Temple and Schur bounds for Mn₄ as a butterfly

Site 1 is Mn³⁺ (s = 2); sites 2, 3, 4 are Mn⁴⁺ (s = 3/2). H = Σ J Sᵢ·Sⱼ over 5 bonds (model values, cm⁻¹):
J = 40 on 1–2
J = 20 on 1–3, 1–4, 2–3
J = 15 on 2–4
Bound E(S), the lowest energy of total spin S, and find the ground state's spin.

Bounds are rounded outwards (lower ones down, upper ones up), and the squared elements w and the terms of Schur's sum are rounded up. Errors and differences come from the printed numbers.

With S(…) summing spins, H is H₀ = 40 S₁·S₂ + 20 S(1,2)·S(3,4) plus V = −5 S₂·S₄. If S(1,2) and S(3,4) have spins a and b, H₀ has Kambe's levels ε = 10 a(a+1) − 10 b(b+1) + 10 S(S+1) − 195. Also −5 S₂·S₄ ≥ −5×(3/2)×(3/2) = −11.25.

By Weyl, a sector's nth level is at least its nth ε − 11.25; ρ is this bound for n = 2. Its first Kambe state has ⟨H⟩ = η ≥ E, where each bond of V adds J × projection factors × the dot product of the groups it joins. V's squared elements w to other states follow from 6j symbols, and only nonzero ones are listed. Temple gives E ≥ η − Σw/(ρ − η) if η < ρ. The Schur complement gives E ≥ L if L < ρ and Σ w/(ε − 11.25 − L) ≤ η − L.

S = 3/2, 11 multiplets: (a, b) = (3/2, 3) at ε = −240, (1/2, 2) at −210, (5/2, 3) at −190, (3/2, 2) at −180, …
  η = −240 − 5×(1/5)×(1/2)×(−6) = −237, and ρ = −221.25.
  To (1/2, 2) at −210: w = 5²×63/40 = 39.375
  To (5/2, 3) at −190: w = 5²×21/25 = 21
  To (3/2, 2) at −180: w = 5²×63/2000 = 0.7875
  To (5/2, 2) at −130: w = 5²×21/1000 = 0.525
  Temple: E ≥ −237 − 61.6875/15.75 ≥ −240.92.
  Schur: L = −239.71 works, as 39.375/18.46 + 21/38.46 + 0.7875/48.46 + 0.525/98.46 ≤ 2.133 + 0.547 + 0.017 + 0.006 = 2.703 ≤ 2.71.

S = 5/2, 12 multiplets: (a, b) = (1/2, 3) at ε = −220, (3/2, 3) at −190, (1/2, 2) at −160, (5/2, 3) at −140, …
  η = −220 − 5×(−1)×(1/2)×(−2) = −225, and ρ = −201.25.
  To (3/2, 3) at −190: w = 5²×5/2 = 62.5
  To (1/2, 2) at −160: w = 5²×7/16 < 10.94
  To (3/2, 2) at −130: w = 5²×1/4 = 6.25
  Temple: E ≥ −225 − 79.69/23.75 ≥ −228.36.
  Schur: L = −227.64 works, as 62.5/26.39 + 10.94/56.39 + 6.25/86.39 ≤ 2.369 + 0.195 + 0.073 = 2.637 ≤ 2.64.

S = 1/2, 7 multiplets: (a, b) = (5/2, 3) at ε = −220, (3/2, 2) at −210, (1/2, 1) at −200, (1/2, 0) at −180, …
  η = −220 − 5×(13/35)×(1/2)×(−10) = −1475/7, between −210.715 and −210.714, and ρ = −221.25.
  To (3/2, 2) at −210: w = 5²×147/100 = 36.75
  To (5/2, 2) at −160: w = 5²×169/2800 < 1.509
  To (7/2, 3) at −150: w = 5²×6/49 < 3.062
  Temple fails, as η ≥ ρ.
  Schur: L = −224.03 works, as 36.75/2.78 + 1.509/52.78 + 3.062/62.78 ≤ 13.22 + 0.029 + 0.049 = 13.298 ≤ 13.315.

Diagonalization certifies −239.05960 ≤ E(3/2) ≤ −239.05959. Errors from that upper end, relative to η − E ≈ −237 + 239.05959 = 2.05959, with Schur and Ritz keeping the lowest Kambe states exactly:
  Weyl: ≥ −251.25 (592%)
  Temple: ≥ −240.92 (90%)
  1 state: ≥ −239.71 (32%), ≤ −237 (100%)
  2 states: ≥ −239.24 (8.8%), ≤ −238.58 (23%)
  3 states: ≥ −239.104 (2.2%), ≤ −238.93 (6.3%)
  5 states: ≥ −239.06027 (0.033%), ≤ −239.0532 (0.31%)
  9 states: ≥ −239.05960 (<0.01%), ≤ −239.05953 (<0.01%)

For other spins Weyl gives E(7/2) ≥ −161.25 from (1/2, 3), E(9/2) ≥ −41.25 from (3/2, 3), E(11/2) ≥ 118.75 from (5/2, 3), and no less for the rest. So S = 3/2 is lowest, by between −227.64 + 239.05959 = 11.41959 and −225 + 239.0596 = 14.0596 cm⁻¹.